How much do the electrons of Kr²²⁺ repel?

Kr²²⁺ (silicon-like krypton) has 14 electrons and a fixed nucleus, with H = Σᵢ(−½∇ᵢ² − 36/rᵢ) + W (continuum, nonrelativistic, atomic units), where W sums 1/rᵢⱼ over 91 pairs. Bound ⟨W⟩ and ⟨Σ1/rᵢ⟩ in an exact ground state, of energy E.

Bounds are rounded outwards (lower ones down, upper ones up). The gap and percentages come from the printed numbers.

The Hartree–Fock determinant [Ne] 3s² 3p² ³P gives E ≤ −2451.4. So for any number t, a lower bound L on H + tW gives, in the ground state, t⟨W⟩ ≥ L − E ≥ L + 2451.4. Smearing the 14 electrons to Gaussians of width s lowers their repulsion, and their difference from a screening charge (charges q shaped like exp(−r²/a²)) has a positive Coulomb energy. Dropping that square gives Onsager's inequality W ≥ Σᵢu(rᵢ) − D, with u(r) = maxₛ[Σq erf(r/√(a² + s²))/r − 1/(√(2π)s)] and D = ΣΣqq′/√(π(a² + a′²)). That leaves independent electrons, whose lowest levels we add up. At t = 0, (q, a) = (1.8, 0.043), (6.6, 0.13), (5.5, 0.38) gives D ≤ 424.60 (the unrounded sum of self-energies near 30.1, 134, 31.8 and cross terms near 97.9, 29.2, 102). At a few radii, with one term for each Gaussian and the smeared electron's self-energy last, adding the terms as rounded:

r | best s | u(r) | screened charge 36 − ru
0.02 | 0.029 | 37 + 55 + 16 − 14 = 94 | 34.1
0.05 | 0.037 | 28.3 + 52.7 + 16.2 − 10.8 = 86.4 | 31.7
0.1 | 0.054 | 17.3 + 45.2 + 15.8 − 7.4 = 70.9 | 28.9
0.2 | 0.093 | 8.9 + 30.5 + 14.6 − 4.3 = 49.7 | 26.1
0.5 | 0.23 | 3.59 + 13.10 + 9.77 − 1.73 = 24.73 | 23.6
1 | 0.49 | 1.79 + 6.57 + 5.38 − 0.81 = 12.93 | 23.1

Lower bounds on the filled levels of −½∇² − 36/r + u are 1s² −559.31, 2s² −105.48, 2p⁶ −100.10, 3s² −39.20, 3p² −37.30, so E ≥ −2083.18 − 424.60 ≥ −2507.8. That gap, 56.4 or 2.3% of the upper bound's size, gets divided by t, so t can't be small, while a large t distorts the atom.

The ground state's kinetic energy is |E| (virial theorem), so rescaling it gives the sharper 2|E| − t⟨W⟩ ≤ 2√(|E||L|). As |E| − √(|E||L|) grows with |E| here, 2451.4 may stand for |E|. The table shows both versions.

t | L | ⟨W⟩, plain | ⟨W⟩, rescaled
−1 | −2880.0 | ≤ 429 | ≤ 412
−0.95 | −2860.4 | ≤ 431 | ≤ 414
−0.7 | −2763.4 | ≤ 446 | ≤ 433
−0.5 | −2688.0 | ≤ 474 | ≤ 463
−0.2 | −2578.4 | ≤ 635 | ≤ 627
0.3 | −2405.6 | ≥ 152 | ≥ 153
0.7 | −2276.5 | ≥ 249 | ≥ 254
1 | −2185.2 | ≥ 266 | ≥ 273
1.5 | −2044.5 | ≥ 271 | ≥ 283
2 | −1920.9 | ≥ 265 | ≥ 281
3 | −1730.8 | ≥ 240 | ≥ 261

At t = −1, the repulsion is gone, and L = −36²(2/2 + 8/8 + 4/18). Hence ⟨W⟩ ≤ 2(2451.4 − √(2451.4 × 2880.0))/(−1) ≤ 412.

At t = 1.5, with u and D multiplied by 2.5, (q, a) = (2.1, 0.048), (7, 0.17), (4.8, 0.64) gives 2.5D ≤ 837.21 (the unrounded sum of self-energies near 91.6, 287, 35.9 and cross terms near 235, 44.3, 143) and, per electron, the lower bounds 1s² −459.37, 2s² −41.46, 2p⁶ −31.62, 3s² −4.93, 3p² −2.99, so H + tW ≥ −1207.22 − 837.21 ≥ −2044.5. Hence ⟨W⟩ ≥ 2(2451.4 − √(2451.4 × 2044.5))/1.5 ≥ 283.

So 283 ≤ ⟨W⟩ ≤ 412, around the determinant's 397. The width is 32% of that value and 2.3 times the energy gap, and rescaling removed 18% of the plain interval. The virial theorem also gives 36⟨Σ1/rᵢ⟩ = ⟨W⟩ + 2|E|, so ⟨Σ1/rᵢ⟩ is between (283 + 4902.8)/36 ≥ 144.0 and (412 + 5015.6)/36 ≤ 150.8. The determinant has 2 × 35.51 + 2 × 8.02 + 6 × 7.96 + 2 × 3.14 + 2 × 3.07 ≈ 147.2, subshell by subshell. The ratio of repulsion to nuclear attraction, ⟨W⟩/(⟨W⟩ + 2|E|), lies between 0.053 and 0.078.